Choosing moments to bound the energy of a seven-site piece of the triangular lattice in the Hubbard model

The sites, with one orbital each, lie on a triangular grid:

 1   2   3
   4   5
 6       7

The nine nearest-neighbour bonds are 1–2–3, 4–5, 1–4, 2–4, 2–5, 3–5, 4–6 and 5–7. The Hamiltonian is H = −t Σ hᵢⱼ + U Σ nᵢ↑nᵢ↓, where hᵢⱼ = Σσ (c†ᵢσ cⱼσ + h.c.) hops along a bond. Here t = 1 and U = 12, so energies are in units of t.

E₀ is the lowest energy of this finite lattice model with seven electrons. Which of nine families of constraints raise a lower bound on it most cheaply?

Bounds are rounded outwards (lower ones down, upper ones up). Unless stated otherwise, gaps and percentages come from the printed numbers.

The one-electron levels are −3.086, −1, −0.428, 0, 1, 1.514 and 2, so seven free electrons leave an open shell, with one in the orbital at 0, at a total of −9.03. With the interaction, the best determinant found gives E₀ ≤ −1.1597, and a Lanczos vector of spin 1/2 over 1225 determinants gives E₀ ≤ −1.6296. Their difference, 0.4699, serves as the correlation energy.

A ground state chosen with total Sᶻ = ½ makes the matrix ⟨A†B⟩ positive semidefinite for A, B in any list of operators, and has ⟨A†(Σnᵢ − 7)⟩ = ⟨A†(Sᶻ − ½)⟩ = 0, so the least ⟨H⟩ under these conditions is a lower bound. The first list has 1, cᵢσ, nᵢ, nᵢ↑nᵢ↓, cᵢ↑cᵢ↓, the spins Sᵢ and their adjoints. Averaging over the symmetry (1↔3, 4↔5, 6↔7) leaves 159 unknown moments, and the bound is −8.9082. No state has the optimal moments found. They make site 4 empty, single and double with probabilities p₀ = 0.000, p₁ = 1.000 and p₂ = 0.000, for which Cauchy–Schwarz limits √(⟨h₁₄⟩² + ⟨h₂₄⟩² + ⟨h₄₅⟩² + ⟨h₄₆⟩²) to √(8p₁)(√p₀ + √p₂) = 0.00, yet they have √(0.927² + 0.535² + 0.547² + 1.508²) = 1.93.

At site 2 the equations of motion are
  [c₂↑, H] = −c₁↑ − c₃↑ − c₄↑ − c₅↑ + 12n₂↓c₂↑,
  [n₂↓c₂↑, H] = 12n₂↓c₂↑ − (n₂↓c₁↑ − S⁻₂c₁↓ + c†₁↓c₂↑c₂↓) − (n₂↓c₃↑ − S⁻₂c₃↓ + c†₃↓c₂↑c₂↓) − (n₂↓c₄↑ − S⁻₂c₄↓ + c†₄↓c₂↑c₂↓) − (n₂↓c₅↑ − S⁻₂c₅↓ + c†₅↓c₂↑c₂↓).
They suggest some of these nine candidates, each taken together with adjoints, spin-rotated images and i ↔ j:
- Hubbard operators: nᵢ↓cᵢ↑ on the 7 sites
- bond hops: c†ᵢσ cⱼσ′ on the 9 bonds
- spin-dressed electrons: Sᶻᵢcⱼ↑ + S⁻ᵢcⱼ↓ on the 9 bonds
- charge-dressed electrons: nᵢcⱼ↑ on the 9 bonds
- spin-dressed Hubbard operators: Sᶻᵢ(nⱼ↓ − ½)cⱼ↑ + S⁻ᵢ(nⱼ↑ − ½)cⱼ↓ on the 9 bonds
- distant spin dressings: Sᶻᵢcₖ↑ + S⁻ᵢcₖ↓ on the 9 pairs i, k two bonds apart
- distant pairs: cᵢσ cₖσ′ on the 9 pairs i, k two bonds apart
- two-site density matrices: ρ ⪰ 0 on the 9 bonds
- stationarity conditions: ⟨[H, A†B]⟩ = 0, true of any eigenstate, for A and B of the form cᵢ↑ or nᵢ↓cᵢ↑

Each round tries every candidate left. The table gives the share of the remaining gap that it closes, and in brackets the moments that it adds. Of those that close at least 2% and a third of the round's largest share, the best per added moment is kept. A row ends when its family is kept. We stop after six rounds. Figures for sets whose bounds aren't printed use unrounded values.

candidate | round 1 | round 2 | round 3 | round 4 | round 5 | round 6
Hubbard operators | 88% (66) | 64% (38)
bond hops | 89% (352) | 69% (334) | 24% (334) | 8% (260) | 1% (260) | 1% (211)
spin-dressed electrons | <0.1% (272) | 28% (244) | 76% (325)
charge-dressed electrons | 82% (245) | 49% (217) | 15% (289) | 9% (424) | 5% (593) | 5% (748)
spin-dressed Hubbard operators | <0.1% (309) | 14% (281) | 63% (325) | 51% (422)
distant spin dressings | <0.1% (272) | 18% (272) | 13% (328) | 57% (571) | 61% (758)
distant pairs | 13% (179) | 13% (179) | 1% (161) | 17% (161) | 8% (161) | 0% (138)
two-site density matrices | 68% (28)
stationarity conditions | 0% (78) | 1% (70) | 1% (57) | 1% (57) | 1% (57) | 1% (57)

round | added | moments | largest block | seconds for the kept set | E₀ ≥ | gap/correlation energy
1 | two-site density matrices | 187 | 11 | 0.2 | −3.9557 | 495%
2 | Hubbard operators | 225 | 11 | 0.2 | −2.4639 | 178%
3 | spin-dressed electrons | 550 | 17 | 0.5 | −1.8308 | 43%
4 | spin-dressed Hubbard operators | 972 | 26 | 1.9 | −1.7282 | 21%
5 | distant spin dressings | 1730 | 35 | 4.2 | −1.6685 | 8.3%
6 | charge-dressed electrons | 2478 | 44 | 13 | −1.6666 | 7.9%

The spin-dressed electrons work together with the two-site density matrices: they raise the bound by under 0.001 in round 1, but by 0.641 in round 2. Once the two-site density matrices are in, the gain from bond hops falls from 6.479 to 1.595. Leaving one family out of the final set multiplies its gap by 1.19 (two-site density matrices), 14 (Hubbard operators), 4.9 (spin-dressed electrons), 2.1 (spin-dressed Hubbard operators), 2.5 (distant spin dressings) and 1.05 (charge-dressed electrons).

Here are some uncertified moments of the optima found, beside the symmetry-averaged trial state's. Some spin correlations are left out.

moment | round 1 | round 2 | round 6 | trial state
⟨n₁⟩ | 1.000 | 1.002 | 0.998 | 0.998
⟨n₂⟩ | 1.000 | 0.997 | 1.001 | 1.000
⟨n₄⟩ | 1.000 | 1.000 | 1.002 | 1.002
⟨n₁↑n₁↓⟩ | 0.041 | 0.020 | 0.015 | 0.014
⟨n₂↑n₂↓⟩ | 0.041 | 0.034 | 0.025 | 0.024
⟨n₄↑n₄↓⟩ | 0.041 | 0.035 | 0.027 | 0.026
⟨n₆↑n₆↓⟩ | 0.033 | 0.011 | 0.012 | 0.012
⟨h₁₂⟩ | 0.820 | 0.536 | 0.448 | 0.447
⟨h₁₄⟩ | 0.825 | 0.490 | 0.314 | 0.265
⟨h₂₄⟩ | 0.526 | 0.437 | 0.179 | 0.169
⟨h₄₅⟩ | 1.052 | 0.497 | 0.289 | 0.268
⟨h₄₆⟩ | 0.917 | 0.522 | 0.545 | 0.573
⟨S₁·S₂⟩ | – | – | −0.437 | −0.433
⟨S₁·S₄⟩ | – | – | −0.233 | −0.158
⟨S₂·S₄⟩ | – | – | −0.014 | −0.011
⟨S₄·S₅⟩ | – | – | −0.180 | −0.166

The mean occupations per one-electron orbital, each rounded on its own, are:

level | round 1 | round 2 | round 6 | trial state
−3.086 | 1.911 | 1.676 | 1.472 | 1.456
−1.000 | 1.720 | 1.320 | 1.260 | 1.250
−0.428 | 1.550 | 1.199 | 1.196 | 1.204
0.000 | 1.025 | 1.021 | 0.999 | 1.003
1.000 | 0.390 | 0.753 | 0.747 | 0.751
1.514 | 0.305 | 0.566 | 0.708 | 0.704
2.000 | 0.101 | 0.464 | 0.618 | 0.633

With the multipliers checked in interval arithmetic, the families kept give −1.6666 ≤ E₀ ≤ −1.6296. For other values of U, here is the bracket with the first list and Hubbard operators, and the share of it that one more family closes.

U | −8 | −2 | 1 | 2 | 4 | 8 | 16
E₀ ≤ | −28.407 | −12.952 | −7.433 | −6.097 | −4.178 | −2.372 | −1.236
E₀ ≥ | −29.560 | −13.287 | −7.553 | −6.472 | −5.003 | −3.384 | −1.987
bond hops | 15% | 10% | 0.2% | 7% | 16% | 21% | 22%
spin-dressed electrons | 17% | 21% | 52% | 56% | 62% | 71% | 79%
charge-dressed electrons | 36% | 34% | 30% | 24% | 18% | 17% | 15%
spin-dressed Hubbard operators | 7% | 8% | 14% | 16% | 21% | 36% | 69%
distant spin dressings | 9% | 18% | 33% | 27% | 19% | 13% | 7%
distant pairs | 0% | 0% | 0% | 0% | 0% | 0% | 0%
two-site density matrices | 20% | 5% | 0.3% | 1% | 1% | 4% | 8%
stationarity conditions | 4% | 2% | 1% | 0.4% | 0.4% | 1% | 1%